Cluster expansion of a lattice gas on the sawtooth chain: how to share the energy among clusters

The infinite sawtooth chain has sites (0,0) of type A and (1,1) of type B, repeated with period (2,0), with metric R² = x² + y². Each site has an occupation n = 0 or 1, and H = Σ V nᵢnⱼ + Σ W nᵢnⱼnₖ + Σ Y nᵢnⱼnₖnₗ − Σ μ nᵢ, counting each pair once, with couplings labelled by symmetry class. W acts on every image of the right triangle (0,0), (2,0), (1,1) (1/2 per site). Y acts on every image of the parallelogram (0,0), (2,0), (−1,1), (1,1) (1 per site).

class | R² | example | pairs per site
1 | 2 | (0,0) to (1,1), A–B | 1
2 | 4 | (0,0) to (2,0), A–A | 1/2
2′ | 4 | (−1,1) to (1,1), B–B | 1/2

Bound the ground-state energy per site, E₀, for (V₁, V₂, V₂′, W, Y, μ) = (4, 2, 3, 1, 1, 13), (4, 3, −2, −1, 1, 7) and (5, 1, 1, −2, 1, 2).

With spatial averages θ = ⟨n⟩, P = ⟨nᵢnⱼ⟩, T = ⟨nᵢnⱼnₖ⟩ and U = ⟨nᵢnⱼnₖnₗ⟩, the energy per site is E = V₁P₁ + (1/2)V₂P₂ + (1/2)V₂′P₂′ + (1/2)WT + YU − (1/2)μθ_A − (1/2)μθ_B. If a cluster's energy ε averages to E over its symmetry images, then E₀ ≥ min ε. Equal shares divide each coefficient by the number of such terms in the cluster. Optimized shares, from a linear program, move weight between terms that are congruent under the lattice's symmetries. Consistent marginals also allow differences of congruent products that are not in H, which average to zero too. Every bound is checked exactly on all states. The clusters need not be nested, and a site's letter also stands for its value.

sites | cluster | terms in θ_A, θ_B, P₁, P₂, P₂′, T, U | states up to symmetry
5 | a (−2,0), b (0,0), c (2,0), d (−1,1), e (1,1) | 3, 2, 4, 2, 1, 2, 2 | 20
7 | a (−2,0), b (0,0), c (2,0), d (4,0), e (−1,1), f (1,1), g (3,1) | 4, 3, 6, 3, 2, 3, 4 | 72
9 | a (−4,0), b (−2,0), c (0,0), d (2,0), e (4,0), f (−3,1), g (−1,1), k (1,1), l (3,1) | 5, 4, 8, 4, 3, 4, 6 | 272
11 | a (−4,0), b (−2,0), c (0,0), d (2,0), e (4,0), f (−5,1), g (−3,1), k (−1,1), l (1,1), m (3,1), o (5,1) | 5, 6, 10, 4, 5, 4, 8 | 1056

The 5-site cluster can be checked by hand. The table below lists its states up to symmetry, with their sums of the terms in θ_A, θ_B, P₁, P₂, P₂′, T, U, and their energies.
For (4, 2, 3, 1, 1, 13), equal shares for (θ_A, θ_B, P₁, P₂, P₂′, T, U) are (−13/6, −13/4, 1, 1/2, 3/2, 1/4, 1/2), which gives ε₁ ≥ −22/3. Adding (5/12)(ad + ce) − (5/12)(bd + be), which averages to 0, gives ε₁′ ≥ −13/2.
For (4, 3, −2, −1, 1, 7), equal shares are (−7/6, −7/4, 1, 3/4, −1, −1/4, 1/2), which gives ε₂ ≥ −29/6. Adding (1/6)(ad + ce) − (1/6)(bd + be), which averages to 0, gives ε₂′ ≥ −9/2.
For (5, 1, 1, −2, 1, 2), equal shares are (−1/3, −1/2, 5/4, 1/4, 1/2, −1/2, 1/2), which gives ε₃ ≥ −5/6. Adding (1/6)(a + c) − (1/3)b, which averages to 0, gives ε₃′ ≥ −2/3.

abcde | sums of its terms | 12ε₁ | 12ε₁′ | 12ε₂ | 12ε₂′ | 12ε₃ | 12ε₃′
00000 | 0, 0, 0, 0, 0, 0, 0 | 0 | 0 | 0 | 0 | 0 | 0
00001 | 0, 1, 0, 0, 0, 0, 0 | −39 | −39 | −21 | −21 | −6 | −6
00011 | 0, 2, 0, 0, 1, 0, 0 | −60 | −60 | −54 | −54 | −6 | −6
00100 | 1, 0, 0, 0, 0, 0, 0 | −26 | −26 | −14 | −14 | −4 | −2
00101 | 1, 1, 1, 0, 0, 0, 0 | −53 | −48 | −23 | −21 | 5 | 7
00110 | 1, 1, 0, 0, 0, 0, 0 | −65 | −65 | −35 | −35 | −10 | −8
00111 | 1, 2, 1, 0, 1, 0, 0 | −74 | −69 | −56 | −54 | 5 | 7
01000 | 1, 0, 0, 0, 0, 0, 0 | −26 | −26 | −14 | −14 | −4 | −8
01001 | 1, 1, 1, 0, 0, 0, 0 | −53 | −58 | −23 | −25 | 5 | 1
01011 | 1, 2, 2, 0, 1, 0, 0 | −62 | −72 | −44 | −48 | 20 | 16
01100 | 2, 0, 0, 1, 0, 0, 0 | −46 | −46 | −19 | −19 | −5 | −7
01101 | 2, 1, 2, 1, 0, 1, 0 | −58 | −58 | −19 | −19 | 13 | 11
01110 | 2, 1, 1, 1, 0, 0, 0 | −73 | −78 | −28 | −30 | 4 | 2
01111 | 2, 2, 3, 1, 1, 1, 1 | −61 | −66 | −34 | −36 | 34 | 32
10100 | 2, 0, 0, 0, 0, 0, 0 | −52 | −52 | −28 | −28 | −8 | −4
10101 | 2, 1, 1, 0, 0, 0, 0 | −79 | −74 | −37 | −35 | 1 | 5
10111 | 2, 2, 2, 0, 1, 0, 0 | −88 | −78 | −58 | −54 | 16 | 20
11100 | 3, 0, 0, 2, 0, 0, 0 | −66 | −66 | −24 | −24 | −6 | −6
11101 | 3, 1, 2, 2, 0, 1, 0 | −78 | −78 | −24 | −24 | 12 | 12
11111 | 3, 2, 4, 2, 1, 2, 2 | −60 | −60 | −24 | −24 | 48 | 48

For (4, 2, 3, 1, 1, 13), take vacancies only where x ≡ 1 mod 4 (4-site cell). Its moments (θ_A, θ_B, P₁, P₂, P₂′, T, U) are (1, 1/2, 1/2, 1, 0, 1/2, 0), so E₀ ≤ −13/2. The table gives a lowest state of each cluster under equal shares, and its lower bounds. Gaps, in brackets, are relative to the ordering energy (a uniformly random configuration’s energy minus this one’s), −19/4 + 13/2 = 7/4. Consistent marginals gain nothing over optimized shares on these clusters.

sites | lowest state | equal | optimized
5 | 10111 | −22/3 (48%) | −13/2
7 | 1001111 | −83/12 (24%) | −13/2
9 | 101111101 | −139/20 (26%) | −13/2
11 | 11011101101 | −107/15 (36%) | −13/2

So E₀ = −13/2. On 5 sites equal shares pick 10111, which, averaged over the cluster's symmetries, gives ⟨bd⟩ = 0 but ⟨ad⟩ = 1, although these are congruent.

For (4, 3, −2, −1, 1, 7), take vacancies on type A and particles on type B. Its moments are (0, 1, 0, 0, 1, 0, 0), so E₀ ≤ −9/2. Gaps, in brackets, are relative to the ordering energy, −19/8 + 9/2 = 17/8. Consistent marginals gain nothing over optimized shares on these clusters. An entry “same” repeats the bound to its left.

sites | lowest state | equal | optimized
5 | 10111 | −29/6 (16%) | −9/2
7 | 1001111 | −59/12 (20%) | −9/2
9 | 100011111 | −49/10 (19%) | −9/2
11 | 00000111111 | −9/2 | same

So E₀ = −9/2.

For (5, 1, 1, −2, 1, 2), take particles only where x ≡ 0 mod 3 (6-site cell). Its moments are (1/3, 1/3, 0, 0, 0, 0, 0), so E₀ ≤ −2/3. Gaps, in brackets, are relative to the ordering energy, 7/16 + 2/3 = 53/48. Consistent marginals gain nothing over optimized shares on these clusters.

sites | lowest state | equal | optimized
5 | 00110 | −5/6 (15%) | −2/3
7 | 1001010 | −5/6 (15%) | −2/3
9 | 100010110 | −11/15 (6.0%) | −2/3
11 | 01001100100 | −11/15 (6.0%) | −2/3

So E₀ = −2/3. On 5 sites equal shares pick 00110, which gives ⟨b⟩ = 0 but ⟨a⟩ = 1/2.

The linear programs for the two largest clusters took 0.1 s on 9 sites and 0.6 s on 11 sites.